Six strictly correlated electrons in a power-law dot

In the continuous plane, six electrons have a density ρ ∝ (1 + r²/4)⁻⁵. Pairs at distance d repel with w = 1/d − 1/√(d² + 4). V is the least mean repulsion of any plan, a joint distribution of the 6 positions with density ρ.

Bounds on V are rounded outwards (lower ones down, upper ones up), and percentages come from the printed numbers unless stated otherwise.

A first bound uses only ∫r²ρ = 6·(4/3) = 8. As Σ_{i<j} d² = 6Σ|r_i|² − |Σr_i|², the mean d² of the 15 pairs is at most (2/5)·8 = 3.2, and since w is falling and convex in d², V is at least 15 times w at that d²: V ≥ 2.79.

Upper bounds. The mean number N(r) within r is 1, 2, … at r = 0.432, 0.653, 0.870, 1.12, 1.50. Cut ρ into 2400 thin annuli of equal weight, deal them into 400 equally likely configurations, optimize each one's angles and rotate it at random. Placing electrons at N(r) = t, 1 + t, 2 + t, … for 0 < t < 1 gives V ≤ 5.3336, the zigzag t, 2 − t, 2 + t, 4 − t, 4 + t, … gives 5.2336, and annealing the deal gives 5.2069 (7 s).

Lower bounds. Suppose w ≥ g = u(r) + u(r′) + Σ_{l≤L} K_l(r, r′) cos lθ at all radii and mutual angles θ, where each kernel K_l is positive semidefinite. Summed over all pairs and self-pairs, its term is a sum of squared multipole moments, which average at least those of ρ (zero for l > 0). So V ≥ 5∫ρu + ½∬ρρK₀ − ½Σ∫ρK_l(r, r). A semidefinite program finds g in 18 radial splines, and interval arithmetic checks it everywhere, lowering it slightly where needed. Gaps to the best plan are relative to its repulsion:
L | unknowns | V ≥ | gap | time | g at r = r′ = 0.87
0 | 171 | 3.5006 | 33% | 5 s | 0.197
1 | 342 | 4.8681 | 6.5% | 9 s | 0.374 + 0.236 cos θ
2 | 513 | 5.1796 | 0.52% | 9 s | 0.480 + 0.376 cos θ + 0.094 cos 2θ
3 | 684 | 5.2013 | 0.11% | 13 s | 0.520 + 0.434 cos θ + 0.134 cos 2θ + 0.024 cos 3θ
4 | 855 | no gain | 0.11% | 14 s | 0.520 + 0.433 cos θ + 0.134 cos 2θ + 0.024 cos 3θ
Terms of g under 0.0005 in size are left out.

So 5.2013 ≤ V ≤ 5.2069. What follows is uncertified. In the best plan, multipole fluctuations account for 10% of the unrounded gap (l = 0), 16% (l = 1) and 9% (l = 2). The rest is any other l, w − g on the plan's pairs, and discretization.

The bound's derivative approximates the Kantorovich potential v = δV/δρ; a trap −v would balance the repulsion. The last three columns are averages over the best plan, for an electron at r and for the count within r:
r | N(r) | ρ | v − v(2.3) | outward force | distance to nearest neighbour | count's variance
0.18 | 0.19 | 1.8 | 3.21 | 0.95 | 0.84 | 0.15
0.33 | 0.61 | 1.7 | 3.00 | 1.7 | 0.81 | 0.24
0.46 | 1.12 | 1.5 | 2.75 | 2.1 | 0.83 | 0.21
0.58 | 1.66 | 1.3 | 2.47 | 2.3 | 0.83 | 0.53
0.7 | 2.22 | 1.1 | 2.18 | 2.4 | 0.85 | 0.53
0.81 | 2.73 | 0.89 | 1.92 | 2.3 | 0.89 | 0.26
0.93 | 3.26 | 0.72 | 1.65 | 2.2 | 0.92 | 0.24
1.1 | 3.92 | 0.51 | 1.30 | 1.9 | 0.97 | 0.56
1.2 | 4.25 | 0.41 | 1.12 | 1.8 | 1.0 | 0.54
1.4 | 4.78 | 0.26 | 0.800 | 1.4 | 1.2 | 0.19
1.8 | 5.44 | 0.098 | 0.345 | 0.93 | 1.4 | 0.25
2.3 | 5.79 | 0.028 | 0 | 0.52 | 1.9 | 0.16

How closely the rounded series for g follow w at r = r′ = 0.87 (rounded and not yet lowered, they can slightly exceed it):
θ | w | L = 1 | L = 2 | L = 4
15° | 3.906 | 0.602 | 0.925 | 1.071
30° | 1.733 | 0.578 | 0.853 | 0.962
45° | 1.027 | 0.541 | 0.746 | 0.809
60° | 0.691 | 0.492 | 0.621 | 0.646
75° | 0.502 | 0.435 | 0.496 | 0.499
90° | 0.387 | 0.374 | 0.386 | 0.386
105° | 0.313 | 0.313 | 0.301 | 0.309
120° | 0.264 | 0.256 | 0.245 | 0.261
150° | 0.212 | 0.170 | 0.201 | 0.212
180° | 0.197 | 0.138 | 0.198 | 0.197

Each program's dual is a relaxed pair distribution. In any plan 6 + 2⟨Σ_{i<j} cos lθ⟩ is a mean square, but these distributions need to keep it nonnegative only for l ≤ L:
l | L = 1 | L = 2 | L = 4 | plan
1 | 0.5 | 0.5 | 0.2 | 0.003
2 | −17 | 1.7 | 2.0 | 2.4
3 | 20 | −6 | 0.3 | 0.03
4 | 21 | 24 | 10 | 12
5 | −9 | 2.1 | 7 | 0.1
6 | 2.6 | 14 | 6 | 12

Some of the plan's configurations, as radii and angles from the outermost, with their repulsion before rounding:
2.7 at 0°, 1.0 at 137°, 0.97 at 231°, 0.77 at 50°, 0.74 at 317°, 0.13 at 175°: repulsion 5.04
2.1 at 0°, 1.1 at 135°, 1.1 at 233°, 0.70 at 53°, 0.65 at 315°, 0.23 at 178°: repulsion 5.19
1.8 at 0°, 1.2 at 131°, 1.1 at 233°, 0.63 at 53°, 0.60 at 311°, 0.30 at 179°: repulsion 5.27
1.7 at 0°, 1.5 at 175°, 0.89 at 267°, 0.85 at 87°, 0.43 at 355°, 0.36 at 179°: repulsion 5.24
1.5 at 0°, 1.3 at 125°, 1.3 at 236°, 0.55 at 56°, 0.54 at 305°, 0.41 at 180°: repulsion 5.33